The hyperfine ground state of an organic triplet with 20 nuclei

A spin 1, S₁, has H = Σ A S₁·I (model values, MHz) with 2 × ¹H (I = 1/2, A = 60), 1 × ¹H (I = 1/2, A = 50), 2 × ¹H (I = 1/2, A = 4), 4 × ¹H (I = 1/2, A = −5), 4 × ¹⁴N (I = 1, A = −6), 2 × ¹H (I = 1/2, A = −10), 4 × ¹⁴N (I = 1, A = −24) and 1 × ¹H (I = 1/2, A = −30). Bound the lowest energy E₀.

Bounds are rounded outwards (lower ones down, upper ones up), term by term in the sums for δ. Errors come from the printed bounds.

E₀ is at least the sum of the minima of H's parts, and for spins a ≤ b a dot product lies between −a(b+1) and ab. Nucleus by nucleus, E₀ ≥ −2×60×(1/2)×(1 + 1) − 50×(1/2)×(1 + 1) − 2×4×(1/2)×(1 + 1) − 4×5×1×(1/2) − 4×6×1×1 − 2×10×1×(1/2) − 4×24×1×1 − 30×1×(1/2) = −333.

Call the groups' total spins S₂ to S₉. A star of bonds has no sign problem, so by Perron–Frobenius the ground state has each at its largest size, K = 2×1/2 = 1 for S₂, 1/2 for S₃, 2×1/2 = 1 for S₄, 4×1/2 = 2 for S₅, 4×1 = 4 for S₆, 2×1/2 = 1 for S₇, 4×1 = 4 for S₈ and 1/2 for S₉. Lieb–Mattis gives its total spin, S = |1 + 1/2 + 1 − 2 − 4 − 1 − 4 − 1/2 − 1| = 10. The collinear state gives E₀ ≤ −1×(60×1 + 50×1/2 + 4×1 + 5×2 + 6×4 + 10×1 + 24×4 + 30×1/2) = −244, and group by group E₀ ≥ −60×1×(1 + 1) − 50×(1/2)×(1 + 1) − 4×1×(1 + 1) − 5×1×2 − 6×1×4 − 10×1×1 − 24×1×4 − 30×1×(1/2) = −333.

Slice the couplings into nested layers, each with one coupling to a sum of spins S(…):
  10 S₁·S₂ ≥ −10×1×(1 + 1) = −20
  46 S₁·S(2,3) ≥ −46×1×(3/2 + 1) = −115
  4 S₁·S(2,3,4) ≥ −4×1×(5/2 + 1) = −14
  −5 S₁·S₅ ≥ −5×1×2 = −10
  −6 S₁·S₆ ≥ −6×1×4 = −24
  −10 S₁·S₇ ≥ −10×1×1 = −10
  −24 S₁·S₈ ≥ −24×1×4 = −96
  −30 S₁·S₉ ≥ −30×1×(1/2) = −15
So E₀ ≥ −304.

The negative couplings give at least −155, and the positive ones can be treated better. Split S₁ into 2 spins 1/2, and minimize each alone. For spin 1/2 and A > 0 the ground state has every group up and the central spin down, mixed with single flip-flops. Its energy is −ΣAK/2 − δ, where the secular equation reads δ = Σ A²K/(2ΣAK + 2δ − A). Here 2ΣAK = 178 and A²K = 60²×1 = 3600, 50²×1/2 = 1250, 4²×1 = 16. The right side falls with δ, so upper and lower bounds alternate, starting from half the largest A:
  δ ≤ 30 gives δ ≥ 3600/178 + 1250/188 + 16/234 ≥ 20.22 + 6.64 + 0.06 = 26.92
  δ ≥ 26.92 gives δ ≤ 3600/171.84 + 1250/181.84 + 16/227.84 ≤ 20.95 + 6.88 + 0.08 = 27.91
  δ ≤ 27.91 gives δ ≥ 3600/173.82 + 1250/183.82 + 16/229.82 ≥ 20.711 + 6.8 + 0.069 = 27.58
  δ ≥ 27.58 gives δ ≤ 3600/173.16 + 1250/183.16 + 16/229.16 ≤ 20.791 + 6.825 + 0.07 = 27.686
So E₀ ≥ −155 − 2×(178/4 + 27.686) = −299.372.

From above, couple spins of sizes a and b to c (a ⊗ b → c), step by step. In a coupled state Sᵢ acts as gᵢS(X) (projection theorem), with g = 1 at first. Joining X to Y adds the energy G times the product S(X)·S(Y), where G = Σ A gᵢgⱼ over the bonds between them:
  Align S(1,8,9) to 11/2: g = 1/11 for spin 1/2, 2/11 for spin 1 and 8/11 for spin 4, inner bonds −24×4 − 30×0.5 = −111.
  Align S(2,3) to 3/2: g = 1/3 for spin 1/2 and 2/3 for spin 1.
  Align S(5,6,7) to 7: g = 1/7 for spin 1, 2/7 for spin 2 and 4/7 for spin 4.
  S(1,8,9) with S(2,3), 11/2 ⊗ 3/2 → 4: product (20 − 35.75 − 3.75)/2 = −9.75, G = 60×(2/11)×(2/3) + 50×(2/11)×(1/3) = 340/33, energy −1105/11; g scales by (35.75 − 9.75)/20 = 13/10 and −3/10.
  S(1,2,3,8,9) with S(5,6,7), 4 ⊗ 7 → 11: product (132 − 20 − 56)/2 = 28, G = −5×(13/55)×(2/7) − 6×(13/55)×(4/7) − 10×(1/7)×(13/55) = −52/35, energy −41.6; g scales by (20 + 28)/132 = 4/11 and 7/11.
  S(1,2,3,5…9) with S₄, 11 ⊗ 1 → 10: product (110 − 132 − 2)/2 = −12, G = 4×(52/605) = 208/605, energy −2496/605.
So E₀ ≤ −111 − 1105/11 − 41.6 − 2496/605 < −257.18, with S = 10.

Diagonalizing 793 states certifies −268.39 ≤ E₀ ≤ −268.38 MHz. Measured from the upper end, and relative to the 24.38 that it gains below the collinear state, the errors are 265% for nuclei, 265% for groups, 146% for layers, 127% for δ and 46% for the coupled state. At total Sᶻ = 10, ⟨Sᶻ⟩ ≈ 0.861 for S₁, −0.838 for S₂, −0.426 for S₃, −0.906 for S₄, 1.987 for S₅, 3.968 for S₆, 0.987 for S₇, 3.885 for S₈ and 0.483 for S₉, which add up to it apart from rounding.